Sturmian bounds for H₁₆¹⁵⁺ as a twisted octagonal prism

Nuclei 1–8 (charge 1) are at height z = 0.48, 1.56 from the z axis, at azimuths 45/8°, 405/8°, …, 2565/8°; nuclei 9–16 (charge 1) are at height z = −0.48, 1.56 from the z axis, at azimuths −45/8°, 315/8°, …, 2475/8°. They are held fixed. An electron in ℝ³, at distances r₁, …, r₁₆ from them, has H = −½Δ − 1/r₁ − … − 1/r₁₆ in atomic units. We enclose its ground energy E.

Bounds are rounded outwards (lower ones down, upper ones up). Gaps come from the printed bounds.

The point group D₈ makes all 16 sites equivalent. The table gives the distances Rᵢⱼ, the potential of the other charges Zⱼ, and ⟨H⟩ (rounded up) in each nucleus's own 1s orbital. Distances, overlaps and matrices are shown rounded, but used unrounded.
site | to 1–16 | Σ Zⱼ/Rᵢⱼ | 1s energy
1 | 1.01, 1.19 (×2), 1.32, 1.76, 2.20, 2.21 (×2), 2.60, 2.88 (×2), 2.91, 3.12, 3.14, 3.25 | 7.73 | −7.36
Site 1 gives E ≤ −7.36, and merging all 16 units of charge gives E ≥ −128.

In the inner product of −½Δ + k²/2, k/rᵢ = Σₙ Pᵢₙ/n, where Pᵢₙ projects on the n² Sturmians of shell n about site i (hydrogen orbitals, all with exponent k). So H ≥ −k²/2 exactly when K = Σ ZᵢPᵢₙ/n is at most k (Birman–Schwinger). Past shell N, replacing 1/n by 1/(N+1) raises K and gives a lower bound on E, while replacing it by 0 gives an upper bound. As Σₙ Pᵢₙ = 1, either leaves a finite matrix.

For N = 1, K ≤ 8 + ½Σ ZᵢPᵢ₁, and that sum's nonzero eigenvalues are those of Mᵢⱼ = S(Rᵢⱼ)Zⱼ, with the overlap S(R) = (1+kR)e^(−kR). For a positive v, the top one lies between the least and greatest (Mv)ᵢ/vᵢ (Collatz–Wielandt). At k = 8.6, S(1.01) = 0.0017 and the rest are under 0.0005. Each row sums to 1 + 0.0017 + …, which unrounded is at most 1.003. So K ≤ 8 + 1.003/2 ≤ 8.6, and E ≥ −36.98.
For the upper bound, K ≥ Σ ZᵢPᵢ₁. At k = 2.25, S(1.01) = 0.339, S(1.19) = 0.251, S(1.32) = 0.204, S(1.76) = 0.095, S(2.20) = 0.042, S(2.21) = 0.042, S(2.60) = 0.020, S(2.88) = 0.011, S(2.91) = 0.011, S(3.12) = 0.0072, S(3.14) = 0.0069 and S(3.25) = 0.0055. Each row sums to 1 + 0.339 + 2×0.251 + 0.204 + 0.095 + 0.042 + 2×0.042 + 0.020 + 2×0.011 + 0.011 + 0.0072 + 0.0069 + 0.0055, which unrounded is at least 2.338. So K reaches 2.338 ≥ 2.25, and E ≤ −2.53125.

More shells, with k tuned, give these bounds in interval arithmetic. Only functions invariant under D₈ are needed, as the ground state is positive.
N | functions | tail 16/(N+1) | lower | upper | gap/(−E) | time
1 | 1 | 8 | −36.2 | −2.6 | 365% | 20 ms
2 | 5 | 16/3 | −18.2 | −4.2 | 152% | 20 ms
3 | 14 | 4 | −12.3 | −5.6 | 73% | 30 ms
4 | 30 | 16/5 | −10.3 | −6.9 | 37% | 20 ms
6 | 91 | 16/7 | −9.31 | −8.69 | 6.7% | 50 ms
8 | 204 | 16/9 | −9.221 | −9.138 | 0.90% | 0.1 s
12 | 650 | 16/13 | −9.208 | −9.196 | 0.13% | 1.0 s
16 | 1496 | 16/17 | −9.2056 | −9.2007 | 0.053% | 5.1 s
17 | 1785 | 8/9 | −9.2053 | −9.2013 | 0.043% | 7.7 s
From N = 8 to 17 the gap falls like N^−4.0. The upper bound passes site 1's −7.36 by N = 6. An uncertified Ritz calculation in 516 Gaussians gives −9.2025.

A cut only misprices the weight beyond it. Here, uncertified, are the N = 17 trial state's weights ⟨Pᵢₙ⟩ in percent, the Gaussians' ⟨1/rᵢ⟩ = −∂E/∂Zᵢ, and the same derivative of the N = 2 lower bound.
site | n=1 | 2 | 3 | 4 | 5 | 6 | n>6 | ⟨1/rᵢ⟩ | at N=2
1 | 3.2 | 9.5 | 16.3 | 19.0 | 18.2 | 15.8 | 18.0 | 0.632 | 2.20
So ⟨−½Δ⟩ ≈ −9.203 + 16×0.632 ≈ 0.91.

Multiplying every length by t, at N = 12, with the nuclear repulsion U ≥ 61.80/t:
t | E | gap/(−E) | E + U at least
0.25 | [−29.7744, −29.7697] | 0.016% | 217
0.5 | [−16.9281, −16.9219] | 0.037% | 106
0.75 | [−11.9030, −11.8949] | 0.068% | 70.4
1 | [−9.208, −9.196] | 0.13% | 52.5
1.25 | [−7.524, −7.509] | 0.20% | 41.9
1.5 | [−6.371, −6.350] | 0.33% | 34.8
2 | [−4.896, −4.860] | 0.74% | 26.0
E rises with t (Lieb–Simon), so each row's lower bound holds out to the next, starting from −128 at t = 0. That keeps E + U above hydrogen's −0.5 for all t ≤ 2.